Five protons in the 0h11/2 shell with a 1/r repulsion: bounds on the lowest I = 27/2 level

Five protons occupy one j = 11/2 orbit, a finite basis of 12 states. In MeV,
H = 2 n₀ + 1.75 n₂ + 1.58 n₄ + 1.48 n₆ + 1.44 n₈ + 1.48 n₁₀,
where n_J counts the pairs of angular momentum J = 0, 2, …, 10. The pair energies are the matrix elements of 1/r between oscillator orbitals, scaled and rounded. Bound E, the lowest of the two levels with total spin I = 27/2.

Bounds are rounded outwards (lower ones down, upper ones up), and the certificate's collected terms down. Gaps and percentages come from the printed numbers.

⟨H⟩ depends only on the mean n_J ≥ 0, so minimizing it under any conditions that every state obeys bounds E from below. There are 5·4/2 = 10 pairs, so E ≥ 10·1.44 = 14.4. Written as a sum over pairs, I² fixes X = 6 n₂ + 20 n₄ + 42 n₆ + 72 n₈ + 110 n₁₀ at I(I + 1) + 5·3·j(j + 1) = 783/4 + 2145/4 = 732. These sum rules give 14.412, at n₈ = 184/19 and n₁₀ = 6/19.

The square of the rank-k multipole operator (k = 2, …, 11) can't be negative. Recoupled into pairs, it is G_k = 5 + 2 Σ R_k(J) n_J ≥ 0, with R_k(J) = −12{11/2 11/2 J; 11/2 11/2 k} (a 6j symbol). With v particles unpaired (the seniority), the quasi-spin Casimir gives n₀ = (5 − v)(9 − v)/24. The levels divide into 1 with v = 3 and 1 with v = 5, so n₀ ≤ 1/2.

Of these 11 inequalities the minimum violates three. Each step imposes the violated one that raises the bound most. Bounds come from the unrounded minima.
1. G₂ = 5 + (10010 n₀ + 7562 n₂ + 2690 n₄ − 2590 n₆ − 5110 n₈ − 550 n₁₀)/5005 is −4.92 there. Imposing G₂ ≥ 0 gives E ≥ 14.700, at n₆ ≈ 4.03, n₈ ≈ 2.48 and n₁₀ ≈ 3.49. In its place, G₇ (which was −2.7) would give 14.518 and G₆ (which was −0.42) would give 14.437.
Now all 11 hold. For a certificate, subtract the conditions with rounded multipliers, collect terms, and give all 10 pairs the lowest coefficient:
H ≥ H − 0.0585 G₂ + 0.000351 (X − 732)
≥ −0.54944 + 1.88300 n₀ + 1.66371 n₂ + 1.55557 n₄ + 1.52501 n₆ + 1.52499 n₈ + 1.52503 n₁₀
≥ −0.54944 + 10·1.52499 ≥ 14.700.
Leaving out one group at a time, the linear program falls to 14.518 without the even-rank G_k, and can spare seniority or the odd-rank G_k.

Trial states in this sector bound E from above. The one of seniority 3, with n_J ≈ 0.50, 0.56, 0.69, 1.34, 2.68, 4.24, gives E ≤ 15.174. One of greatest G₂, with n_J ≈ 0.42, 0.41, 1.19, 1.27, 2.25, 4.46, gives E ≤ 15.160. The best I = 27/2 vector in 5 determinants (7 ms), with n_J ≈ 0.01, 0.41, 1.12, 1.40, 3.37, 3.69, gives E ≤ 14.894. The best vector's excess of 0.194 MeV over 14.700 comes from the certificate's terms (multiplier times value in the unrounded state), led by 0.0585·1.68 for G₂ (51%), 0.13872·0.409 for n₂ (29%) and 0.03058·1.12 for n₄ (18%).

For O of the form a†a†a† (T1) or a†a†a (T2), the three-body terms of O†O + OO† ≥ 0 cancel, which leaves 28 matrix conditions on the n_J, of size ≤ 6. Step 1 violates ten, above all T2 at rank 7/2. That one implies −118 n₀ + 197 n₂ + 134 n₄ − 58 n₆ + 49 n₈ − 18 n₁₀ ≥ 0, where step 1 has −175, and this cut alone gives 14.715. With all 28, a minimum (uncertified) has n_J ≈ 0.00, 0.03, 0.94, 2.46, 2.97, 3.60.
conditions | E ≥ | gap | time
sum rules | 14.412 | 86% | <1 ms
linear program | 14.700 | 35% | <1 ms
+ T1 | 14.749 | 26% | 20 ms
+ T2 | 14.784 | 20% | 40 ms
Gaps to the upper bound are shares of the 0.56 MeV spread of the pair energies. So 14.784 ≤ E ≤ 14.894 MeV, with the lower bound from the T2 row, whose own certificate isn't printed.

Adding ⟨H⟩ ≤ 14.9 and extremizing each n_J encloses its mean in the true lowest state.
J | linear program | + T1, T2
0 | 0.00 to 0.50 | 0.00 to 0.29
2 | 0.00 to 1.29 | 0.00 to 0.78
4 | 0.00 to 2.51 | 0.12 to 2.00
6 | 0.00 to 4.46 | 0.93 to 2.96
8 | 0.64 to 6.46 | 1.84 to 4.37
10 | 2.37 to 4.63 | 3.16 to 4.22